Moment hierarchy for a Kitaev–Heisenberg-type model on the hyperoctagon lattice, K = (−1, −1), J = 0.1

Spins 1/2 with Pauli matrices σ = (X, Y, Z) sit on the infinite hyperoctagon lattice (the cubic three-coordinated net (10,3)-a). Its 3D cell has twelve sites (A1 to A12), and A11(−1,0,1) is A11 shifted by (−1,0,1) cells. Each cell's 18 bonds form two symmetry classes:
class 1, K₁ = −1: x-bonds A1–A9, A4–A5, A6–A7, A8–A11(−1,0,1); y-bonds A1–A2, A3–A8, A5–A12(0,1,0), A7–A10; z-bonds A2–A6, A3–A4, A9–A12(0,0,1), A10–A11 (making chains)
class 2, K₂ = −1: x-bonds A2–A3, A10–A12; y-bonds A4–A6(−1,0,0), A9–A11(0,−1,1); z-bonds A1–A8(0,−1,0), A5–A7(−1,1,0) (making dimers)
H = Σ K σᵞᵢσᵞⱼ + J Σ σᵢ·σⱼ counts each bond once, with J = 0.1. Here γ is the bond's own axis. Bound the ground-state energy per site, e.

Bounds and proved ranges are rounded outwards (lower ends down, upper ends up). Gaps and percentages come from the printed numbers.

Let k₁, k₂ be the means of ⟨σᵞσᵞ⟩ over each class and c₁, c₂ those of ⟨σ·σ⟩ over each class. Then e = −k₁ − 0.5 k₂ + 0.1 c₁ + 0.05 c₂. A symmetry that permutes the bonds' axes permutes X, Y and Z with them, by a rotation that includes time reversal if the permutation is odd. One bond is diagonal in Bell states, with levels 0.7, 1.1, −0.9, −0.9. Term by term, e ≥ −(3/2) × 0.9 = −1.3500.

Any state bounds e from above. These repeat a unit along the given cell vectors, perhaps with commuting or disjoint gates on top, so that interval arithmetic can evaluate them on the infinite lattice.
optimized unit | repeated by | e ≤
24 unentangled spins | (1,0,0) (0,2,0) (0,1,−1) | −0.5351
24 spins with 36 commuting gates exp(−iθSᶻSᶻ), one a bond, in local axes | (1,0,0) (0,2,0) (0,1,−1) | −0.6819
one 13-site and one 11-site cluster | (1,0,0) (0,2,0) (0,1,−1) | −0.6641
one 13-site and one 11-site cluster joined by three 4-site and four 3-site gates | (1,0,0) (0,2,0) (0,1,−1) | −0.6959

The matrix ⟨P†Q⟩ over any list of operators is positive semidefinite in every state. A ground state averaged over symmetries keeps its energy, so entries can be equated under translations and 24 point operations, and many vanish or coincide by spin symmetries and time reversal. Optimizing over the remaining entries, or moments, is a semidefinite program, whose dual certificate is verified in interval arithmetic. The list is centred on A1, with 1 included, and reach is the sum of an operator's sites' distances from the centre, in bonds. For example, with A1, A9, A2, A8(0,−1,0) as sites 0 to 3, the matrix's real part includes
P \ Q | X₀ | X₁ | X₂ | iZ₀Y₂ | iZ₀Y₃
X₀ | 1 | k₁ | ⟨X₀X₂⟩ | k₁ | ⟨Y₀Y₃⟩
X₁ | k₁ | 1 | ⟨X₁X₂⟩ | 0 | 0
X₂ | ⟨X₀X₂⟩ | ⟨X₁X₂⟩ | 1 | −⟨X₀X₂⟩ | 0
iZ₀Y₂ | k₁ | 0 | −⟨X₀X₂⟩ | 1 | ⟨Y₂Y₃⟩
iZ₀Y₃ | ⟨Y₀Y₃⟩ | 0 | 0 | ⟨Y₂Y₃⟩ | 1

rung | operators added (how many) | moments | e ≥ | relative gap to −0.6959 | uncertified k₁, k₂, c₁, c₂ | seconds
1 | X, Y, Z to reach 1 (12); H's own bond strings to reach 1 (9) | 9 | −0.8317 | 20% | 0.58, 0.58, 0.23, 0.23 | <0.1
2 | X, Y, Z to reach 3 (66); H's own bond strings to reach 3 (27) | 200 | −0.8317 | 20% | 0.58, 0.58, 0.23, 0.23 | <0.1
3 | other Pauli strings on bonds to reach 3 (54) | 316 | −0.7904 | 14% | 0.57, 0.57, 0.41, 0.41 | 0.1
4 | products of spins two steps apart to reach 2 (81) | 705 | −0.7857 | 13% | 0.57, 0.57, 0.47, 0.48 | 0.3
5 | three-spin products to reach 3 (243) | 1335 | −0.7544 | 8.4% | 0.54, 0.54, 0.34, 0.34 | 2
6 | H's own bond strings to reach 5 (63); other Pauli strings on bonds to reach 7 (270); products of spins two steps apart to reach 4 (216) | 6996 | −0.7488 | 7.6% | 0.54, 0.54, 0.38, 0.38 | 82
Three-spin products live on connected triples.

Starting from rung 5's −0.7544, each group of operators is either dropped or extended by one shell, and the extensions' gains were used to choose rung 6:
operators | e ≥ if dropped | next reach (how many) | moments | e ≥ if extended
X, Y, Z | −0.7546 | 4 (138) | 2565 | −0.7544
H's own bond strings | −0.7544 | 5 (63) | 1919 | −0.7537
other Pauli strings on bonds | −0.7546 | 5 (126) | 2102 | −0.7519
products of spins two steps apart | −0.7547 | 4 (216) | 3190 | −0.7509
three-spin products | −0.7857 | 5 (324) | 3121 | −0.7542
Dropping three-spin products costs most, 0.0313 or 54% of that rung's gap. Of the extensions that were run, that of products of spins two steps apart gains most, 0.0035 or 6.0% of that rung's gap. Adding other Pauli strings on bonds gained 0.0413 at first, but only 0.0002 of that is lost by dropping them now.

Rung 6 raises the −1.3500 found by hand to −0.7488, with a separate certificate that isn't printed. So −0.7488 ≤ e ≤ −0.6959, which is 0.1608 to 0.2137 below the unentangled state's −0.5351. Diagonalizing 12 sites with periods (1,0,0) (0,1,0) (0,0,1) gives an uncertified −0.7612, which the lower bound rules out for the infinite lattice. Minimizing and maximizing a mean under rung 5 and e ≤ −0.6959 bounds it too.
symmetry-averaged mean | rung 6, uncertified | best trial state | proved range
k₁ | 0.538 | 0.492 | 0.329 to 0.651
k₂ | 0.537 | 0.485 | 0.172 to 0.822
c₁ | 0.383 | 0.285 | not run
c₂ | 0.382 | 0.210 | −0.533 to 0.957

At other values of J, rung 5 and a state with commuting gates, its repeating unit and angles chosen afresh for each row, give these bounds, beside the rung's uncertified means:
J | e ≥ | e ≤ | relative gap | k₁ | k₂ | c₁ | c₂
−0.5 | −1.4146 | −1.3702 | 3.2% | 0.49 | 0.49 | 0.90 | 0.90
−0.3 | −1.1522 | −1.0975 | 5.0% | 0.52 | 0.52 | 0.84 | 0.84
−0.1 | −0.9159 | −0.8397 | 9.1% | 0.54 | 0.54 | 0.71 | 0.71
0.3 | −0.6978 | −0.6460 | 8.0% | 0.48 | 0.48 | 0.06 | 0.06
0.5 | −0.7203 | −0.6810 | 5.8% | 0.34 | 0.35 | −0.29 | −0.26
0.9 | −1.3404 | −1.1205 | 20% | −0.43 | −0.43 | −1.47 | −1.48